Anharmonic zero-point energy of HBaF

In dimensionless normal coordinates q ∈ ℝ³, without rotational and Coriolis terms, model HBaF by H = Σωᵢ(pᵢ² + qᵢ²)/2 + V₃ + V₄ + 0.8Σqᵢ⁶, with pᵢ = −i∂ᵢ. In cm⁻¹, ω₁ = 1102 (Ba–H stretch), ω₂ = 449 (Ba–F stretch) and ω₃ = 260 (bend), and

V₃ = −92q₁³ + 15q₁²q₂ − 20(q₁q₂q₃ + q₂³) + 129q₁q₃² − 8q₃³,
V₄ = 9.7q₁⁴ − 0.75q₁²q₂² − 46q₁²q₃² + 1.1q₂⁴ − 0.45q₂²q₃² + 7.6q₃⁴.

These are the leading terms, rounded, of a fit to B3LYP/def2-TZVPP gradients, and the sextic wall is added by hand. Bound the lowest eigenvalue E. All claims are about this model, not about experiment.

Bounds, including any figure marked "at least", are rounded outwards (lower ones down, upper ones up), and the threshold for t is rounded up. Widths and percentages come from the printed numbers.

The wall is needed. Without it, the potential along q = t(−1, 0, 1) is 681t² − 45t³ − 28.7t⁴, negative beyond t = 4.15, so a wave packet moved out there has arbitrarily low energy.

The harmonic ground state has energy 905.5, plus ¾(9.7 + 1.1 + 7.6) + ¼(−0.75 − 46 − 0.45) = 2 from V₄ and 4.5 from the wall. So E ≤ 912. At second order, V₃'s mean slopes lower this by 73.5²/2204 + 22.5²/898 + 12²/520 = 3.292, and its three-quantum states by 4.818 (2.565 from q₁q₃²). The result, 903.890, is no bound.

For polynomials Wᵢ(q), ‖(∂ᵢ + Wᵢ)ψ‖² ≥ 0 says that pᵢ² ≥ ∂ᵢWᵢ − Wᵢ². So E ≥ L if the potential plus Σωᵢ(∂ᵢWᵢ − Wᵢ²)/2 − L is a sum of squares. A semidefinite program finds W and a Gram matrix of size 20, which are then made exact and checked. The slack is the distance from L to the best upper bound, 904.01, relative to the 7.99 by which the harmonic state lies above that.

terms in Wᵢ | coefficients | L | slack | time
linear | 12 | 674.5 | 2870% | 100 ms
linear, and qᵢ², qᵢ³ | 18 | 782.7 | 1520% | 100 ms
any quadratic (without qᵢ³) | 30 | 826.5 | 970% | 100 ms
cubic in qᵢ and one other mode | 48 | 897.7 | 79% | 200 ms
any cubic | 60 | 901.9 | 26% | 200 ms

Ritz's method gives E ≤ 908.61 with up to 2 quanta (10 states), 904.09 with up to 4 quanta (35 states), 904.04 with up to 6 quanta (84 states) and 904.01 with up to 14 quanta (680 states).

The last certificate's largest terms are

W₁ ≈ 0.998q₁ − 0.082q₁² + 0.075q₃² − 0.062 − 0.026q₁q₃²
W₂ ≈ 1.005q₂ − 0.044q₂² − 0.03 − 0.01q₁q₃ + 0.008q₁²
W₃ ≈ 0.993q₃ + 0.179q₁q₃ − 0.059q₁²q₃ − 0.032 − 0.029q₃²

To first order, 129q₁q₃² calls for 2·129/1622 = 0.16 as the coefficient of q₁q₃ in W₃; the optimum has 0.18. The dual program is a relaxation: it minimizes the energy over moments of q that obey just these inequalities. The next table gives the fall in L when one Wᵢ alone is kept linear, and uncertified moments for linear W / cubic W / the best Ritz state.

mode | loss | ⟨q⟩ | ⟨q²⟩ | ⟨q⁴⟩
1 (1102) | 110 | −0.105 / 0.065 / 0.063 | 0.680 / 0.519 / 0.515 | 4.99 / 0.79 / 0.80
2 (449) | 11 | 0.006 / 0.047 / 0.045 | 0.543 / 0.499 / 0.495 | 1.61 / 0.74 / 0.73
3 (260) | 4.6 | 0.057 / 0.046 / 0.044 | 1.158 / 0.505 / 0.500 | 14.78 / 0.80 / 0.74

Of the first row's slack, the second row (one-mode terms) removes 47%, and the fourth (those and pairs of modes) 97%. For this model of HBaF, 901.9 ≤ E ≤ 904.01, a width of 0.23% of E. The harmonic value 905.5 is too high by at least 1.4, and the second-order one is not excluded. With the wall raised from 0.8, the same methods give [907.4, 912.5] (width 5.1) at 2.4 and [924, 936] (width 12) at 8.

Gaps and ratios use the printed bounds unless stated. Intermediate decimals and uncertified values are each rounded from full precision. The final lower bound is the row 'any cubic', and needs its whole certificate, not just the terms printed.